Stretching zero-point energy of 2-pyrrolidone

Consider the 7 bonds to hydrogen of 2-pyrrolidone (SMILES O=C1CCCN1), in one puckered conformation, leaving out all other motion: 1 is N–H (1.014 Å, a = 2.13 Å⁻¹); 2 is C–H (1.099 Å, a = 1.93 Å⁻¹); 3 is C–H (1.104 Å, a = 1.95 Å⁻¹); 4 is C–H (1.099 Å, a = 1.94 Å⁻¹); 5 is C–H (1.102 Å, a = 1.95 Å⁻¹); 6 is C–H (1.102 Å, a = 1.97 Å⁻¹); 7 is C–H (1.108 Å, a = 2 Å⁻¹). With Δrᵢ a bond's extension and aᵢ its Morse parameter, let xᵢ = aᵢΔrᵢ ∈ ℝ, pᵢ = −i∂/∂xᵢ and yᵢ = 1 − exp(−xᵢ). Wilson's kinetic matrix and B3LYP/def2-SVP force constants, rounded and without couplings under 0.4%, give symmetric matrices g and f. In cm⁻¹, H = p·gp + y·fy, with

p·gp = 81.3p₁² + 67.5p₂² + 68.9(p₃² + p₅²) + 68.2p₄² + 70.4p₆² + 72.5p₇² − 3.1p₂p₃ − 3.2p₄p₅ − 3.3p₆p₇,
y·fy = 40700y₁² + 36300y₂² + 34200y₃² + 35500y₄² + 34600y₅² + 33600y₆² + 31200y₇² + 490y₂y₃ + 520y₄y₅ + 840y₆y₇.

Bound its lowest eigenvalue E. All claims are about this model, not about experiment.

Bounds, including any figure marked "at least", are rounded outwards (lower ones down, upper ones up); within lower bounds, ε and d·η/2 are rounded up, and the bonds' energies down. The percentages below come from the printed numbers.

Uncoupled, each bond would be a Morse oscillator with energy √(gᵢᵢfᵢᵢ) − gᵢᵢ/4, in all 1798.7160 + 1548.4524 + 1517.8255 + 1538.9384 + 1526.7763 + 1520.3987 + 1485.8697 = 10936.9770. Since |2gᵢⱼpᵢpⱼ| ≤ ε(gᵢᵢpᵢ² + gⱼⱼpⱼ²) for ε = |gᵢⱼ|/√(gᵢᵢgⱼⱼ), and likewise for f, paying for the cross terms leaves the shares (1, 0.977, 0.977, 0.976, 0.976, 0.976, 0.976) of the gᵢᵢ and (1, 0.993, 0.993, 0.992, 0.992, 0.987, 0.987) of the fᵢᵢ. So E ≥ 1798.71 + 1525.3 + 1495.14 + 1514.4 + 1502.43 + 1492.34 + 1458.45 = 10786.77, and with one quantum in bond 7 the next level is at least 13597.55.

Completing a square with any vector field F(x) gives p·gp ≥ div F − F·g⁻¹F. Take F = N(y − η) for a matrix N with diagonal d, so that div F = Σdᵢ(1 − yᵢ), and put η = f⁻¹d/2. What remains is a quadratic form, and

E ≥ tr N − d·η/2 whenever f − Nᵀg⁻¹N ⪰ 0.

For N = diag(1819, 1552.9, 1522.6, 1543.4, 1531.5, 1530, 1496) that matrix has the pivots 1.83, 556, 3.65, 553, 1.84, 331, 4.17, and E ≥ 10995.4 − 122.02. The choice N = √(gf) makes the matrix vanish. Its trace is half the sum of the harmonic frequencies 3004.2, 3061.1, 3072.2, 3078.8, 3127.1, 3139.0, 3638.1, which before their rounding is at least 11060.1992. It has d = (1819.04, 1565.16, 1534.88, 1555.81, 1543.82, 1537.75, 1503.74) and η = (0.0223, 0.0214, 0.0223, 0.0218, 0.0221, 0.0226, 0.0238), whose unrounded values give d·η/2 ≤ 123.4528.

From above, take the product of exp(−bᵢ(1 − mᵢ)xᵢ + bᵢyᵢ), with b = (22.37, 23.19, 22.28, 22.82, 22.41, 21.85, 20.74) and means ⟨y⟩ = m = (0.0223, 0.0214, 0.0223, 0.0218, 0.0221, 0.0226, 0.0238). Its energy is 5407.24 (kinetic) + 5407.28 (variances) + 123.41 (m·fm). Ritz's method multiplies it by polynomials in y. Each distance below is to the best opposite bound, 10936.755654 or 10936.755656, relative to the anharmonic correction 123.4528.

method | bound | distance | time
N diagonal | ≥ 10873.38 | 51% | 30 ms
N on bonds that meet (13 entries) | ≥ 10936.7464 | 0.0075% | 30 ms
N full (49 entries) | ≥ 10936.7464 | 0.0075% | 6 ms
degree 0 (1 function) | ≤ 10938.0 | 1.0% | 40 ms
degree 2 (36 functions) | ≤ 10936.774 | 0.015% | 40 ms
degree 4 (330 functions) | ≤ 10936.755675 | 1.7×10⁻⁵% | 60 ms
degree 6 (1716 functions) | ≤ 10936.755656 | 1.6×10⁻⁶% | 100 ms

Temple's inequality, with the variance 0.001534 at degree 6 and the next level's bound 13597.55, gives E ≥ 10936.755654. That beats the full N. So 10936.755654 ≤ E ≤ 10936.755656 for 2-pyrrolidone, and the uncoupled value is too high by at least 0.22.

Forcing some entries of N to zero, and maximizing its trace again, shows what the 5 kinds of pair with the largest |NᵢⱼNⱼᵢ| are worth; the loss is the fall in the lower bound. Couplings are relative to the geometric mean of the diagonal, and the correlation of the y's is the Ritz state's.

pairs | bonds | in g | in f | correlation | loss
(4,5) | C–H, C–H | −0.023 | 0.007 | −0.015 | 24
(2,3) | C–H, C–H | −0.023 | 0.007 | −0.015 | 24
(6,7) | C–H, C–H | −0.023 | 0.013 | −0.018 | 15
(1,2) | N–H, C–H | 0 | 0 | 0.000 | <0.3
(1,3) | N–H, C–H | 0 | 0 | 0.000 | <0.3

For other masses, recalculate the full N, and the Ritz value at degree 6 with b and m adapted to the new g. A deuteron on bond 1 makes g₁₁ = 43.39 and 10456.082 ≤ E ≤ 10456.092. A deuteron on bond 2 makes g₂₂ = 36.37 and 10528.022 ≤ E ≤ 10528.032. A deuteron on bond 3 makes g₃₃ = 37.12 and 10536.172 ≤ E ≤ 10536.183. A deuteron on bond 4 makes g₄₄ = 36.75 and 10530.618 ≤ E ≤ 10530.628. A deuteron on bond 5 makes g₅₅ = 37.12 and 10533.779 ≤ E ≤ 10533.789. A deuteron on bond 6 makes g₆₆ = 37.97 and 10536.102 ≤ E ≤ 10536.112. A deuteron on bond 7 makes g₇₇ = 39.07 and 10544.924 ≤ E ≤ 10544.935. In this model deuterium therefore prefers bond 1 (N–H), by at least 71 cm⁻¹.

Gaps and ratios use the printed bounds unless stated. Intermediate decimals and uncertified values are each rounded from full precision. The final lower bound is from Temple's inequality.